Cutting benzo[e]pyrene into fragments: lower bounds in the Hubbard model

The molecule is C₂₀H₁₂, with the SMILES c1ccc2c(c1)c1cccc3ccc4cccc2c4c31. Its 20 carbons, numbered in that order, have one π orbital each, and the 24 bonds are 1–2–3–4–5–6, 7–8–…–20, 1–6, 4–18, 5–7, 7–20, 11–20 and 14–19. The Hamiltonian is H = −t Σ hᵢⱼ + U Σ nᵢ↑nᵢ↓, where hᵢⱼ = Σσ (c†ᵢσ cⱼσ + h.c.) hops along a bond. Here t = 1 and U = 4, so energies are in units of t.

We bound E₀, the lowest energy of this finite lattice model with 20 π electrons, using interacting pieces of at most six atoms.

Bounds are rounded outwards (lower ones down, upper ones up), unless marked “about”. Gaps and percentages come from the printed numbers.

From above, the best determinant found, which breaks spin symmetry with |n↑ − n↓| up to 0.77, gives −11.038 and a matrix-product state of bond dimension 300 gives E₀ ≤ −13.390, with a hopping energy of −23.0. For a lower bound, put xᵢ = nᵢ − 1 and qᵢ = xᵢ²/2. Since Σxᵢ = 0, the on-site terms equal 4Σqᵢ. If H is cut into pieces, E₀ is at least the sum of their lowest eigenvalues, each taken over all electron numbers N and spins S (Anderson's bound).

Start with the stars (an atom and its neighbours). Each term is shared equally among those of the 20 pieces that contain it. Like pieces share a row.

piece | how many | N, S | energy ≥
−(1/2)(h₁₂ + h₂₃) + (4/3)(q₁ + q₂ + q₃) | 4 | 3, 1/2 | −0.7932
−(1/2)(h₁₆ + h₅₆) + (4/3)(q₁ + q₆) + q₅ | 8 | 3, 1/2 | −0.8247
−(1/2)(h₃₄ + h₄₅ + h₄,₁₈) + (4/3)q₃ + q₄ + q₅ + q₁₈ | 4 | 4, 1 | −1.1430
−(1/2)(h₇,₂₀ + h₁₁,₂₀ + h₁₉,₂₀) + q₇ + q₁₁ + q₁₉ + q₂₀ | 2 | 4, 1 | −1.1701
−(1/2)(h₁₀,₁₁ + h₁₁,₁₂ + h₁₁,₂₀) + (4/3)(q₁₀ + q₁₂) + q₁₁ + q₂₀ | 2 | 4, 1 | −1.1152

So E₀ ≥ −4×0.7932 − 8×0.8247 − 4×1.1430 − 2×1.1701 − 2×1.1152 = −18.9130. The pieces' ground states disagree: ⟨h₃₄⟩ is 0.99 in {3, 4, 5, 18} but 1.32 in {2, 3, 4} (the symmetry-averaged trial state has 0.97), and ⟨q₁₉⟩ is 0.089 in {7, 11, 19, 20} but 0.187 in {14, 18, 19, 20} (the trial state has 0.136). Moving a little of a term to the piece where it contributes the higher energy raises the sum.

The next table tunes the shares, then adds a free-electron piece that spans the whole graph (its minimum is −Σ|one-electron levels|), and then lets overlapping pieces trade terms Sᵢ·Sⱼ, xᵢxⱼ and longer hops that cancel in the sum.

pieces | how many | atoms in each | equal | tuned | free piece | trades | gap/hopping energy | seconds
bonds | 24 | 2 | −32.09 | −32.01 | −23.75 | −23.75 | 45% | 1.8
stars | 20 | 3–4 | −18.92 | −16.50 | −16.50 | −16.39 | 13% | 2.6
connected triples | 36 | 3 | −21.10 | −19.29 | −18.63 | −18.61 | 23% | 5.4
hexagons | 5 | 6 | −17.20 | −17.02 | −16.78 | −16.73 | 15% | 11
connected sets of four | 64 | 4 | −21.02 | −16.07 | −16.07 | −15.57 | 9.5% | 39
bonds with all their neighbours | 24 | 4–6 | −18.53 | −15.67 | −15.67 | −15.05 | 7.2% | 47

For the bonds with all their neighbours, the three steps remove 56%, 0% and 12% of the equal shares' gap. The stars end above the hexagons, although the latter have up to six atoms. Without the free piece, the tuned bonds do worse than simply dropping U, which gives about −28.34.

Here is a whole certificate on the bonds with all their neighbours, with the shares from the column “tuned” rounded. One piece is left with no terms. Copies are images under the twofold symmetry of H. A piece's slack is its mean in the symmetry-averaged trial state less its bound.

piece | copies | N, S | energy ≥ | slack
−0.45h₁₂ − 0.7h₂₃ − 0.2h₃₄ + 0.6q₁ + 2.9q₂ + 2.1q₃ − 0.2q₄ | 2 | 3, 1/2 or 5, 1/2 | −0.928 | 0.110
−0.1h₁₂ − 0.05(h₁₆ + h₂₃) + 0.25(q₁ + q₂) + 0.05(q₃ + q₆) | 1 | 4, 0 | −0.164 | 0.020
−0.25h₁₆ − 0.2(h₄₅ + h₅₇) − 0.45h₅₆ + 0.25q₁ + 0.1q₄ + 1.6(q₅ + q₆) | 2 | 5, 1/2 | −0.724 | 0.109
−0.25(h₃₄ + h₅₆) − 0.4h₄₅ − 0.2(h₄,₁₈ + h₅₇) + 0.2(q₃ + q₆) + 1.6(q₄ + q₅) | 1 | 6, 0 | −0.825 | 0.137
−0.1(h₃₄ + h₄₅ + h₁₈,₁₉) − 0.2h₄,₁₈ − 0.15h₁₇,₁₈ + 0.05q₃ + 0.85(q₄ + q₁₈) + 0.2q₁₇ | 2 | 6, 0 | −0.395 | 0.068
−0.3h₄,₁₈ − 0.25(h₁₄,₁₉ + h₁₉,₂₀) − 0.45h₁₇,₁₈ − 0.6h₁₈,₁₉ + 0.55q₁₇ + 2.4q₁₈ + 2.15q₁₉ + 0.05q₂₀ | 2 | 6, 0 | −1.172 | 0.198
−0.1(h₄,₁₈ + h₁₆,₁₇ + h₁₈,₁₉) − 0.25h₁₇,₁₈ + 0.05(q₄ + q₁₉) + 0.1q₁₆ + 0.9(q₁₇ + q₁₈) | 2 | 5, 1/2 | −0.333 | 0.057
−0.15h₇₈ − 0.5h₈₉ − 0.3h₉,₁₀ − 0.15q₇ + 1.65(q₈ + q₉) + 0.55q₁₀ | 2 | 3, 1/2 or 5, 1/2 | −0.677 | 0.101
−0.1(h₇,₂₀ + h₁₁,₁₂ + h₁₉,₂₀) − 0.15h₁₀,₁₁ − 0.2h₁₁,₂₀ + 0.15q₁₀ + 0.75(q₁₁ + q₂₀) + 0.05(q₁₂ + q₁₉) | 2 | 6, 0 | −0.424 | 0.074
−0.1(h₇,₂₀ + h₁₁,₂₀ + h₁₄,₁₉ + h₁₈,₁₉) − 0.3h₁₉,₂₀ + 0.05(q₁₁ + q₁₄) + 1.05(q₁₉ + q₂₀) | 1 | 6, 0 | −0.419 | 0.104
−0.4h₈₉ − 0.65h₉,₁₀ − 0.2h₁₀,₁₁ + 0.7q₈ + 2.2q₉ + 2.3q₁₀ − 0.2q₁₁ | 2 | 3, 1/2 or 5, 1/2 | −0.872 | 0.125
−0.05(h₉,₁₀ + h₁₁,₁₂ + h₁₁,₂₀) − 0.1h₁₀,₁₁ + 0.05(q₉ + q₁₂) + 0.35(q₁₀ + q₁₁) | 2 | 5, 1/2 | −0.164 | 0.024
−0.55h₁₀,₁₁ − 0.85h₁₁,₁₂ − 0.4h₁₁,₂₀ − 0.5h₁₂,₁₃ + 0.65q₁₀ + 3.05q₁₁ + 3.3q₁₂ + 0.6q₁₃ − 0.1q₂₀ | 2 | 5, 1/2 | −1.508 | 0.207

So E₀ ≥ −2×0.928 − 0.164 − 2×0.724 − 0.825 − 2×0.395 − 2×1.172 − 2×0.333 − 2×0.677 − 2×0.424 − 0.419 − 2×0.872 − 2×0.164 − 2×1.508 = −15.802. The slacks of all copies add up to 2.407, which is this certificate's gap up to rounding, and 17% of that lies in the piece on {10, 11, 12, 13, 20} and its image. The best entry in the table of all the cuts gives −15.05 ≤ E₀ ≤ −13.390.